Ground-state bootstrap of an anharmonic well in a magnetic field

A spinless particle of unit mass and charge moves in ℝ², with ħ = 1, in a uniform field B = 2 across the plane. H = ½(p − A)² + V, with A = ½B(−y, x) and
  V = −0.25(x² + y²) − 0.5(x² + y²)² + 0.5(x² + y²)³ + 2x + 0.5x².
Bound the ground energy E₀ on both sides.

Bounds, including those on V and trial energies, are rounded outwards (lower ones down, upper ones up). Widths and growth factors come from the printed numbers.

Expanded,
  H = 0.5p_x² + 0.5p_y² − xp_y + yp_x + 0.5x⁶ + 1.5x⁴y² + 1.5x²y⁴ + 0.5y⁶ − 0.5x⁴ − x²y² − 0.5y⁴ + 0.75x² + 0.25y² + 2x.
Means are averaged over the symmetry y → −y with complex conjugation. The equations of motion are
  i[H, x] = p_x + y
  i[H, y] = p_y − x
  i[H, p_x] = p_y − 3x⁵ − 6x³y² − 3xy⁴ + 2x³ + 2xy² − 1.5x − 2
  i[H, p_y] = −p_x − 3x⁴y − 6x²y³ − 3y⁵ + 2x²y + 2y³ − 0.5y
and stationarity gives
  O = y: ⟨p_y⟩ − ⟨x⟩ = 0
  O = p_x: ⟨p_y⟩ − 3⟨x⁵⟩ − 6⟨x³y²⟩ − 3⟨xy⁴⟩ + 2⟨x³⟩ + 2⟨xy²⟩ − 1.5⟨x⟩ − 2 = 0
  O = xy: ⟨xp_y⟩ + ⟨yp_x⟩ − ⟨x²⟩ + ⟨y²⟩ = 0
  O = xp_x: ⟨p_x²⟩ + ⟨xp_y⟩ + ⟨yp_x⟩ − 3⟨x⁶⟩ − 6⟨x⁴y²⟩ − 3⟨x²y⁴⟩ + 2⟨x⁴⟩ + 2⟨x²y²⟩ − 1.5⟨x²⟩ − 2⟨x⟩ = 0
  O = yp_y: ⟨p_y²⟩ − ⟨xp_y⟩ − ⟨yp_x⟩ − 3⟨x⁴y²⟩ − 6⟨x²y⁴⟩ − 3⟨y⁶⟩ + 2⟨x²y²⟩ + 2⟨y⁴⟩ − 0.5⟨y²⟩ = 0
No operator lowers the ground energy, so ⟨O†[H, O]⟩ ≥ 0:
  O = x − iy: −⟨xp_y⟩ + ⟨yp_x⟩ + ⟨x²⟩ + ⟨y²⟩ + 1 ≥ 0
  O = p_x + ip_y: −⟨p_x²⟩ − ⟨p_y²⟩ + 3⟨x⁵p_y⟩ − 3⟨x⁴yp_x⟩ + 6⟨x³y²p_y⟩ − 6⟨x²y³p_x⟩ + 3⟨xy⁴p_y⟩ − 3⟨y⁵p_x⟩ − 2⟨x³p_y⟩ + 2⟨x²yp_x⟩ − 2⟨xy²p_y⟩ + 2⟨y³p_x⟩ + 1.5⟨xp_y⟩ − 0.5⟨yp_x⟩ + 2⟨p_y⟩ + 9⟨x⁴⟩ + 18⟨x²y²⟩ + 9⟨y⁴⟩ − 4⟨x²⟩ − 4⟨y²⟩ + 1 ≥ 0
  O = p_x − ip_y: ⟨p_x²⟩ + ⟨p_y²⟩ − 3⟨x⁵p_y⟩ + 3⟨x⁴yp_x⟩ − 6⟨x³y²p_y⟩ + 6⟨x²y³p_x⟩ − 3⟨xy⁴p_y⟩ + 3⟨y⁵p_x⟩ + 2⟨x³p_y⟩ − 2⟨x²yp_x⟩ + 2⟨xy²p_y⟩ − 2⟨y³p_x⟩ − 1.5⟨xp_y⟩ + 0.5⟨yp_x⟩ − 2⟨p_y⟩ + 9⟨x⁴⟩ + 18⟨x²y²⟩ + 9⟨y⁴⟩ − 4⟨x²⟩ − 4⟨y²⟩ + 1 ≥ 0
  O = p_x − ix: −⟨p_x²⟩ + ⟨xp_y⟩ − ⟨yp_x⟩ − 3⟨x⁶⟩ − 6⟨x⁴y²⟩ − 3⟨x²y⁴⟩ + 9.5⟨x⁴⟩ + 11⟨x²y²⟩ + 1.5⟨y⁴⟩ − 4.5⟨x²⟩ − ⟨y²⟩ − 2⟨x⟩ + 1.25 ≥ 0
  O = p_y − iy: −⟨p_y²⟩ + ⟨xp_y⟩ − ⟨yp_x⟩ − 3⟨x⁴y²⟩ − 6⟨x²y⁴⟩ − 3⟨y⁶⟩ + 1.5⟨x⁴⟩ + 11⟨x²y²⟩ + 9.5⟨y⁴⟩ − ⟨x²⟩ − 3.5⟨y²⟩ + 0.75 ≥ 0
Products of x and p are Weyl-ordered.

The lowest Landau level and V ≥ −1.763, which a sum of squares proves, give E₀ ≥ −0.763. With mixed moments, H equals 0.37 + v†Gv, where the positive pivots of G's Gaussian elimination show that it is a sum of squares:
  v = (p_y, ip_x, iy³, ix²y, x³, iy, x, 1), G = [0.5, −0.228, −0.333, −0.559, 0, −0.35, −0.5, 0; −0.228, 0.5, 0, 0, 0.278, 0.5, 0.693, 0.398; −0.333, 0, 0.5, 0.75, −0.107, −0.25, 0.155, −0.152; −0.559, 0, 0.75, 1.5, −0.179, −0.5, 0.26, −0.255; 0, 0.278, −0.107, −0.179, 0.5, 0.239, −0.25, 0; −0.35, 0.5, −0.25, −0.5, 0.239, 1.249, 0.749, 0.342; −0.5, 0.693, 0.155, 0.26, −0.25, 0.749, 2.143, 1; 0, 0.398, −0.152, −0.255, 0, 0.342, 1, 0.673], pivots ≈ 0.50, 0.40, 0.22, 0.35, 0.30, 0.0055, 0.0070, 0.014
So E₀ ≥ 0.37.

By themselves, squares O†O with O above weight 3 add nothing, since their leading terms can't cancel. They count in the rows that impose both ⟨O†O⟩ ≥ 0 and ⟨O†[H, O]⟩ ≥ 0. The weights are 1 for x and y and 3 for each momentum. The table has the least and greatest ⟨H⟩ that the constraints allow, for all O up to a weight, from exactly checked semidefinite duals. The width between them is relative to E₀ − min V ≈ 2.37.

constraints | free moments | lower | upper | width | seconds
squares only | 27 | 0.49 | none | — | 0.01
both, weight 3 | 27 | 0.49 | 1.29 | 0.34 | 0.07
both, weight 4 | 48 | 0.597 | 0.634 | 0.016 | 0.2
both, weight 5 | 76 | 0.60943 | 0.61068 | 5.3×10⁻⁴ | 0.9
both, weight 6 | 106 | 0.6096898 | 0.609707 | 7.3×10⁻⁶ | 3
both, weight 7 | 148 | 0.60969385 | 0.60969386 | 4.2×10⁻⁹ | 12

A trial state with 46 oscillator states a mode gives E₀ ≤ 0.60969386. With constraints left out at weight 4, each bound's distance from the opposite end of the best interval, [0.60969385, 0.60969386], grows by the factor in brackets:

restriction | lower | upper
momenta appear in no product | 0.541 (×5.4) | 1.20 (×24)
no O above weight 3 mixes variables | 0.554 (×4.4) | 0.93 (×13)
⟨O†[H, O]⟩ ≥ 0 only to weight 3, stationarity kept | 0.589 (×1.6) | 0.655 (×1.9)
⟨O†O⟩ only to weight 3 | 0.49 (×9.4) | 0.98 (×15)

With ⟨H⟩ at most the trial state's energy, the constraints bound other means, beside uncertified values.

mean of | certified at weight 4 | an optimum with squares only
L = xp_y − yp_x | [0.369, 0.398] | 0.38
x² + y² | [0.816, 0.837] | 0.83
x | [−0.609, −0.591] | −0.60
x² − y² | [0.263, 0.284] | 0.27
(x² + y²)² | [1.056, 1.083] | 1.17

The trial states (x + iy)ᵐ exp(−(x² + y²)/4v) have energies
  m = 0: 0.25/v + v − 4v² + 24v³ ≤ 1.373 at v = 0.26
  m = 1: 0.5/v − 1 + 2v − 12v² + 96v³ ≤ 2.155 at v = 0.22
At B = 0, weight 4 and a trial state put the ground energy in [0.352, 0.376], so the diamagnetic shift is in [0.2336, 0.2577]. In other fields, at weight 4:

B | E₀ | ⟨xp_y − yp_x⟩
1 | [0.417, 0.458] | [0.163, 0.186]
3 | [0.863, 0.895] | [0.635, 0.668]
4 | [1.188, 1.214] | [0.962, 0.996]